Bounds on BHeH⁶⁺ (line with spacings R and 2R, R = 1 bohr) carried over from other molecules

Two electrons move in the continuum around fixed nuclei: B, H and He lie on a line in that order, with spacings R and 2R, where R = 1. In atomic units Ĥ = h₁ + h₂ + 1/r₁₂, with h = −∇²/2 − 5/r_B − 1/r_H − 2/r_He. Energies omit the nuclear repulsion, 5/1 + 2/2 + 10/3 ≈ 9.333. The point group is C∞v, of whose rotations about the z axis only multiples of 45° are used to sort the states. How well do certified results for other charges and sizes bound the energy E of its lowest singlet and triplet, with no new integral?

Bounds are rounded outwards (lower ones down, upper ones up), with L/κ and its weighted sum rounded down. Percentages come from the printed numbers.

Let another molecule have the certified lower bound L, and fit on some of these centres when enlarged κ times. Scaling gives κT − ΣZ/r + 1/r₁₂ ≥ L/κ with its charges Z, where T is the kinetic energy. From a library of solved molecules of comparable charge and size, a linear program picks some, with weights w that use no more repulsion than Ĥ has (Σw ≤ 1), and leave a share t = 1 − Σwκ ≥ 0 of T. If charges totalling z are still missing, they and tT are bounded like a hydrogenic atom, which costs z²/t for singlets and 5z²/(8t) for triplets. Then E is at least Σ wL/κ less that cost. Each row names a molecule, its charges and the centres that it is put on, and κ is the first two centres' distance here over that in the molecule (rounded up if irrational).

singlets of diatomics | L | κ | Z at B | Z at H | Z at He | L/κ | w
BeHe⁴⁺ (4, 2) on B, H | −15.664 | 1/2 = 0.5 | 4 | 2 | 0 | −31.328 | 2/9
BLi⁶⁺ (5, 3) on B, He | −24.434 | 3/2.5 = 1.2 | 5 | 0 | 3 | −20.362 | 2/3
NB¹⁰⁺ (7, 5) on B, H | −52.809 | 1/1.25 = 0.8 | 7 | 5 | 0 | −66.012 | 1/9
weighted sum |  | 1 | 5 | 1 | 2 | −27.8712 | 1

No charge is missing, so E ≥ −27.8712.

singlets of up to three centres | L | κ | Z at B | Z at H | Z at He | L/κ | w
BeLiH⁶⁺ (4, 1, 3) on B, H, He | −17.704 | 1/1 = 1 | 4 | 1 | 3 | −17.704 | 0.5
CH₂⁶⁺ (6, 1, 1) on B, H, He | −35.080 | 1/1 = 1 | 6 | 1 | 1 | −35.080 | 0.5
weighted sum |  | 1 | 5 | 1 | 2 | −26.3920 | 1

No charge is missing, so E ≥ −26.3920. From above, the library's best singlet trial function for this shape, that of BH₂⁵⁺ (5, 1, 1) on B, H, He, with κ = 1, has T ≤ 21.997, 1/r₁₂ ≤ 2.811 and Σ1/r ≥ 9.364 at B, 2.026 at H and 0.669 at He, so E ≤ 21.997 + (2.811 − 5·9.364 − 2.026 − 2·0.669) ≤ −25.376.

triplets of diatomics | L | κ | Z at B | Z at H | Z at He | L/κ | w
LiHe³⁺ (3, 2) on B, H | −8.111 | 1/2.5 = 0.4 | 3 | 2 | 0 | −20.278 | 1/6
BLi⁶⁺ (5, 3) on B, He | −19.815 | 3/2.5 = 1.2 | 5 | 0 | 3 | −16.513 | 2/3
NBe⁹⁺ (7, 4) on B, H | −40.643 | 1/1.25 = 0.8 | 7 | 4 | 0 | −50.804 | 1/6
weighted sum |  | 1 | 5 | 1 | 2 | −22.8557 | 1

No charge is missing, so E ≥ −22.8557.

triplets of up to three centres | L | κ | Z at B | Z at H | Z at He | L/κ | w
BeLiH⁶⁺ (4, 1, 3) on B, H, He | −16.026 | 1/1 = 1 | 4 | 1 | 3 | −16.026 | 0.5
CH₂⁶⁺ (6, 1, 1) on B, H, He | −24.598 | 1/1 = 1 | 6 | 1 | 1 | −24.598 | 0.5
weighted sum |  | 1 | 5 | 1 | 2 | −20.3120 | 1

No charge is missing, so E ≥ −20.3120. From above, the library's best triplet trial function for this shape, that of BH₂⁵⁺ (5, 1, 1) on B, H, He, with κ = 1, has T ≤ 15.333, 1/r₁₂ ≤ 0.989 and Σ1/r ≥ 6.135 at B, 2.718 at H and 0.796 at He, so E ≤ 15.333 + (0.989 − 5·6.135 − 2.718 − 2·0.796) ≤ −18.663.

Solving this system directly shows the losses. In brackets is each bound's distance from the direct upper bound, relative to the ionization energy (the ion's ground energy, from a separate trial function, less this level's upper bound: −14.173 + 25.380 = 11.207 for ¹Σ⁺, −14.173 + 18.689 = 4.516 for ³Σ⁺):

spin | direct enclosure | direct, without electron repulsion | carried lower bounds | carried upper bound
singlet | [−25.3806043, −25.3805892] | −28.358 (27%) | −27.8712 (22%), −26.3920 (9.0%) | −25.376 (0.041%)
triplet | [−18.689912, −18.689070] | −19.703 (22%) | −22.8557 (92%), −20.3120 (36%) | −18.663 (0.58%)

The carried bounds alone put the triplet at least 5.0640 above the singlet.